Grand potential of free fermions on a two-dimensional net with coordination 4 and 5 at T = 1

The infinite net has sites A, B and C in each cell (r₁,r₂). The bonds are A–A(0,1), A–B, A–C, A–C(1,−1), B–B(0,1), B–C, B–C(−1,0) and their translates, where a bare letter means cell 0. Spinless fermions hop with the one-particle matrix h, whose elements are −1 on every bond, at zero chemical potential. With Boltzmann's constant 1, bound W = −T ln 2 − Ω, where Ω is the grand potential per site.

Bounds are rounded outwards (lower ones down, upper ones up), and the gaps between them come from the printed numbers.

Over h's eigenvalues ε, Ω = ⟨ε⟩/2 − T⟨ln 2cosh(ε/2T)⟩. So W is the mean of g(x) = ln cosh((1/2)√x) over the spectrum of x = h². As a sum of T ln(1 + x/ν²) over Matsubara frequencies ν, g has derivatives of alternating sign. The largest absolute row sum of h is 5, so x ≤ 25.

Summing the squares in a row of hᵏ gives the diagonal of h²ᵏ.
At A and B, h²: 5×1² = 5; h⁴: 5² + 2×2² + 14×1² = 47; h⁶: 11² + 2×10² + 2×8² + 8×3² + 11×2² + 16×1² = 581; h⁸: 47² + 2×29² + 2×18² + 5×17² + 5×16² + 15² + 14² + 2×7² + 7×6² + 4×5² + 6×4² + 17×3² + 5×2² + 15×1² = 8419.
At C, h²: 4×1² = 4; h⁴: 4² + 16×1² = 32; h⁶: 4×8² + 2×4² + 4×3² + 9×2² + 22×1² = 382; h⁸: 32² + 4×18² + 2×17² + 6×16² + 4×13² + 4×6² + 4×5² + 6×4² + 14×3² + 12×2² + 16×1² = 5640.

For k = 0, 1, …, the moments mₖ = ⟨xᵏ⟩ begin 1, 14/3, 42, 1544/3, 22478/3, 364364/3, 2114744, 38669568. The means of (25 − x)xᵏ begin 61/3, 224/3, 1606/3, 5374, 65862, 2764868/3.

A Gauss, Radau or Lobatto rule replaces the spectrum by a few weighted nodes with the same moments up to order K, fixing none, one or both ends of x's range as nodes. The others are the roots of a polynomial that is orthogonal under the weight which vanishes at those ends. The rule integrates a Hermite interpolant of g, whose remainder has one sign, so rules with a node at 0 give lower bounds and the others upper bounds.
K = 1: Lobatto gives (61/75) g(0) + (14/75) g(25), so W ≥ 0.338.
   Gauss gives g(14/3), so W ≤ 0.497.
K = 2: Radau gives (13/27) g(0) + (14/27) g(9), so W ≥ 0.443.
   Radau gives 0.9534 g(224/61) + (182/3903) g(25) ≈ 0.384 + 0.085, so W ≤ 0.469.
K = 3: Lobatto gives 0.3968 g(0) + 0.58408 g(803/112) + 0.01916 g(25) ≈ 0 + 0.41594 + 0.03475, so W ≥ 0.4506.
   Gauss, from the roots of 91x² − 1434x + 2870, gives 0.7906 g(2.353) + 0.20936 g(13.406) ≈ 0.2128 + 0.2435, so W ≤ 0.4563.
K = 4: Radau, from the roots of 1435x² − 30037x + 112073, gives 0.2870 g(0) + 0.60573 g(4.8592) + 0.10722 g(16.072) ≈ 0 + 0.31115 + 0.14253, so W ≥ 0.4536.
   Radau, from the roots of 23895x² − 311849x + 516046, gives 0.715627 g(1.9445) + 0.275967 g(11.1063) + 0.00840593 g(25) ≈ 0.16144 + 0.27824 + 0.01524, so W ≤ 0.4550.
K = 5: Lobatto, from the roots of 258023x² − 4591833x + 14351058, gives 0.2427 g(0) + 0.597350 g(4.04455) + 0.1554018 g(13.75167) + 0.0045449 g(25) ≈ 0 + 0.261649 + 0.184188 + 0.008242, so W ≥ 0.45407.
   Gauss, from the roots of 96511x³ − 2677476x² + 17895935x − 20731366, gives 0.5993 g(1.461) + 0.34592 g(8.0763) + 0.054785 g(18.205) ≈ 0.10337 + 0.27136 + 0.07967, so W ≤ 0.45440.

Gaps are relative to the last row's midpoint, W ≈ 0.454, and K = 9 is skipped.
K | W ≥ | W ≤ | gap/W
6 | 0.454245 | 0.454322 | 0.017%
7 | 0.454262 | 0.454282 | 0.0044%
8 | 0.4542719 | 0.4542769 | 0.0011%
10 | 0.45427369 | 0.45427404 | 7.7×10⁻⁵%
These rules and 20 exact moments took 0.09 s. The high-temperature series begins 7/12 − 7/32 + 193/1080 − 191063/967680 ≈ 0.3458. At K = 8, knowing only x ≤ 50 gives W ≤ 0.4542791, and having no ceiling W ≤ 0.4542818, which multiply the gap by 1.4 and 2.0.

Now reverse the hopping's sign on the B–B(0,1) bonds.
At A, h²: 5×1² = 5; h⁴: 5² + 14×1² = 39; h⁶: 4×8² + 7² + 2×3² + 3×2² + 22×1² = 357.
At B, h²: 5×1² = 5; h⁴: 5² + 14×1² = 39; h⁶: 4×8² + 7² + 3×2² + 24×1² = 341.
At C, h²: 4×1² = 4; h⁴: 4² + 16×1² = 32; h⁶: 4×8² + 3×2² + 26×1² = 294.
The moments become 1, 14/3, 110/3, 992/3, 3258, 102884/3, …, first differing at m₂. With the same K for both models, it takes K = 3 to prove that this lowers Ω, by W ≥ 0.4580 against the old bound, W ≤ 0.4563.